Charge transfer with five strictly correlated electrons on 11 sites of a square lattice

A finite lattice model has five electrons, at most one per site. The sites are A (1,0), B (0,1), C (5,0), D (6,0), E (7,0), F (5,1), G (6,1), H (7,1), J (8,1), K (5,2), L (6,2):

    A       C D E
  B         F G H J
            K L

The Coulomb pair energy 120/r is rounded to w = 120, 85, 60, 54, 42, 40, 38, 30, 29, 27, 24, 24, 22, 20, 20, 17, 17, 15 at squared distances r² = 1, 2, 4, 5, 8, 9, 10, 16, 17, 20, 25, 26, 29, 36, 37, 49, 50, 64. For 0 ≤ x ≤ 0.8 the mean occupations are ρ = A 0.9 − x, B 0.5, C x, D x, E 0.9 − x, F 0.9 − x, G 0.2 + x, H 0.6, J 0.2, K 0.3, L 0.5. A plan is a mixture of configurations (lists of occupied sites) with these means, and V(x) is the least mean repulsion of any plan.

The pair energies are
   B  C   D   E   F   G   H   J   K   L
A 85 30  24  20  29  24  20  17  27  22
B    24  20  17  24  20  17  15  24  20
C       120  60 120  85  54  38  60  54
D           120  85 120  85  54  54  60
E                54  85 120  85  42  54
F                   120  60  40 120  85
G                       120  60  85 120
H                           120  54  85
J                                38  54
K                                   120

Lower bounds. For a potential u on the sites, let c be the least of repulsion minus summed u over the 462 configurations. Averaging over a plan gives V(x) ≥ c + Σ u_i ρ_i(x), a line of slope u_C + u_D + u_G − u_A − u_E − u_F. Each u below is optimal at the stated x, and a configuration that attains c is in brackets.
1. At x = 0, u = (14, 0, 82, 105, 102, 149, 175, 143, 54, 100, 103) has c = 449 − 411 = 38 (ABDFH) and Σuρ = 451.6 + 97x, so V ≥ 489.6 + 97x.
2. At x = 0.8, u = (14, 0, 238, 294, 190, 244, 358, 250, 122, 172, 228) has c = 555 − 1030 = −475 (ADFHL) and Σuρ = 814.8 + 442x, so V ≥ 339.8 + 442x.
3. Lines 1 and 2 cross at x ≈ 0.43, where u = (14, 0, 169, 225, 208, 200, 295, 249, 136, 149, 186) has c = 555 − 874 = −319 (ADFHL) and Σuρ = 753.1 + 267x, so V ≥ 434.1 + 267x.
4. Lines 1 and 3 cross at x ≈ 0.33, where u = (14, 0, 98, 143, 137, 129, 213, 178, 65, 78, 115) has c = 479 − 503 = −24 (ABCGH) and Σuρ = 495.3 + 174x, so V ≥ 471.3 + 174x.
5. Lines 2 and 3 cross at x ≈ 0.54, where u = (14, 0, 215, 271, 208, 221, 334, 267, 154, 149, 204) has c = 555 − 977 = −422 (ADFHL) and Σuρ = 803.2 + 377x, so V ≥ 381.2 + 377x.
6. Lines 1 and 4 cross at x ≈ 0.24, where u = (14, 0, 89, 115, 109, 129, 185, 150, 56, 78, 106) has c = 479 − 438 = 41 (ABCGH) and Σuρ = 441.4 + 137x, so V ≥ 482.4 + 137x.
7. Lines 3 and 5 cross at x ≈ 0.48, where u = (14, 0, 190, 246, 208, 221, 316, 249, 136, 149, 186) has c = 555 − 916 = −361 (ADFHL) and Σuρ = 776.2 + 309x, so V ≥ 415.2 + 309x.
8. Lines 2 and 5 cross at x ≈ 0.64, where u = (15, 0, 239, 294, 218, 245, 354, 273, 150, 172, 223) has c = 554 − 1049 = −495 (ACEGL) and Σuρ = 857.9 + 409x, so V ≥ 362.9 + 409x.
9. Lines 1 and 6 cross at x = 0.18, where u = (14, 0, 87, 113, 107, 152, 178, 143, 54, 103, 106) has c = 449 − 422 = 27 (ABDFH) and Σuρ = 461.8 + 105x, so V ≥ 488.8 + 105x.
10. Lines 5 and 8 cross at x ≈ 0.57, where u = (14, 0, 224, 280, 209, 230, 344, 269, 155, 158, 214) has c = 555 − 1007 = −452 (ADFHL) and Σuρ = 823.3 + 395x, so V ≥ 371.3 + 395x.

Upper bounds. At both ends, and wherever the highest line changes, a plan attains it:
x = 0: 0.2 AEFHL + 0.2 AEFJL + 0.1 ABEFG + 0.1 ABEFH + 0.1 ABEGK + 0.1 ABFHL + 0.1 AEFHK + 0.1 BEFHK costs 0.2·549 + 0.2·460 + 0.1·478 + 0.1·446 + 0.1·429 + 0.1·447 + 0.1·546 + 0.1·532 = 489.6.
Lines 1 and 9, x = 0.8/8 = 0.1: 0.4 AEFHL + 0.1 ABDFH + 0.1 ABEFG + 0.1 ABEGK + 0.1 AEFJL + 0.1 BCGJK + 0.1 BEFHK costs 0.4·549 + 0.1·449 + 0.1·478 + 0.1·429 + 0.1·460 + 0.1·449 + 0.1·532 = 499.3.
Lines 9 and 6, x = 6.4/32 = 0.2: 0.4 AEFHL + 0.1 ABDFH + 0.1 ABEFG + 0.1 AEGJK + 0.1 BCEGK + 0.1 BCGJK + 0.1 BDFHL costs 0.4·549 + 0.1·449 + 0.1·478 + 0.1·483 + 0.1·502 + 0.1·449 + 0.1·541 = 509.8.
Lines 6 and 4, x = 11.1/37 = 0.3: 0.2 ADFHL + 0.2 AEFHL + 0.2 BCEGK + 0.1 ABCGH + 0.1 AEGJK + 0.1 BDFHL + 0.1 BEFGJ costs 0.2·555 + 0.2·549 + 0.2·502 + 0.1·479 + 0.1·483 + 0.1·541 + 0.1·520 = 523.5.
Lines 4 and 3, x = 37.2/93 = 0.4: 0.4 ADFHL + 0.1 AEGJK + 0.1 BCEGH + 0.1 BCEGK + 0.1 BCEGL + 0.1 BCGHK + 0.1 BEFGJ costs 0.4·555 + 0.1·483 + 0.1·602 + 0.1·502 + 0.1·539 + 0.1·543 + 0.1·520 = 540.9.
Lines 3 and 7, x = 18.9/42 = 0.45: 0.35 ADFHL + 0.15 BCEGL + 0.1 AEFGJ + 0.1 BCGHK + 0.1 BDGHK + 0.05 BCEGH + 0.05 BCEGJ + 0.05 BCEGK + 0.05 CEGJK costs 0.35·555 + 0.15·539 + 0.1·534 + 0.1·543 + 0.1·599 + 0.05·602 + 0.05·489 + 0.05·502 + 0.05·638 = 554.25.
Lines 7 and 5, x = 34/68 = 0.5: 0.3 ADFHL + 0.2 BCEGL + 0.1 ADGHK + 0.1 BCEGH + 0.1 BCGHK + 0.1 BDFGJ + 0.1 CEGJK costs 0.3·555 + 0.2·539 + 0.1·613 + 0.1·602 + 0.1·543 + 0.1·558 + 0.1·638 = 569.7.
Lines 5 and 10, x = 9.9/18 = 0.55: 0.25 ADFHL + 0.2 BCEGL + 0.15 CEGJK + 0.1 BCDGH + 0.1 BCGHK + 0.1 BDFGH + 0.05 ADGHK + 0.05 ADGJL costs 0.25·555 + 0.2·539 + 0.15·638 + 0.1·665 + 0.1·543 + 0.1·671 + 0.05·613 + 0.05·555 = 588.55.
Lines 10 and 8, x = 8.4/14 = 0.6: 0.2 ADFHL + 0.2 BCEGL + 0.1 ADGHK + 0.1 BCDGH + 0.1 BCGHK + 0.1 BDFGH + 0.1 CDGJL + 0.1 CEGJK costs 0.2·555 + 0.2·539 + 0.1·613 + 0.1·665 + 0.1·543 + 0.1·671 + 0.1·765 + 0.1·638 = 608.3.
Lines 8 and 2, x = 23.1/33 = 0.7: 0.2 BCEGL + 0.2 CDGJL + 0.1 ADFHL + 0.1 ADGHK + 0.1 BCDGH + 0.1 BCGHK + 0.1 BDFGH + 0.1 CDGHK costs 0.2·539 + 0.2·765 + 0.1·555 + 0.1·613 + 0.1·665 + 0.1·543 + 0.1·671 + 0.1·837 = 649.2.
x = 0.8: 0.2 CDGHK + 0.2 CDGJL + 0.1 ADGHK + 0.1 BCDGH + 0.1 BCDGL + 0.1 BCEGL + 0.1 BCGHL + 0.1 BDFGH costs 0.2·837 + 0.2·765 + 0.1·613 + 0.1·665 + 0.1·643 + 0.1·539 + 0.1·599 + 0.1·671 = 693.4.
Mixing neighbouring plans attains it in between, so V is exact throughout. Its greatest sag below its end-to-end chord is 50.6, and relative to that the largest gap was 36% with 2 lines, 14% with 3, 13% with 4, 4.6% with 5, 4.1% with 6 or 7, 1.3% with 8 and 0.78% with 9.

At a kink two potentials are optimal, so their difference stops a combination of counts n from fluctuating:
x | slope | in every optimal plan
0.1 | 97 → 105 | 8n(D) + 5n(CE) + 3n(FGKL) = 11, and also n(CDE) = 1
0.2 | 105 → 137 | 5n(GH) − 2n(ABL) − 25n(F) − 27n(K) = −24, and also n(FK) = 1
0.3 | 137 → 174 | 28n(DEGH) + 9n(CJL) = 65
0.4 | 174 → 267 | 11n(DG) − 71n(AB) = −60
0.45 | 267 → 309 | n(CDFG) = 2
0.5 | 309 → 377 | 25n(CD) + 18n(GHJL) = 61
0.55 | 377 → 395 | n(GL) − 7n(H) − 8n(EJ) − 9n(AB) = −15, and also n(ABEHJ) = 2
0.6 | 395 → 409 | 6n(CF) + 5n(DK) + n(G) − 5n(H) − 8n(A) − 9n(B) − 14n(J) = −2, and also n(ABJ) = 1
0.7 | 409 → 442 | 6n(L) + 5n(G) + n(BDK) − 22n(H) − 27n(EJ) = −15, and also n(EHJ) = 1
For any bias b between 174 and 267, V(x) − bx is least at x = 0.4.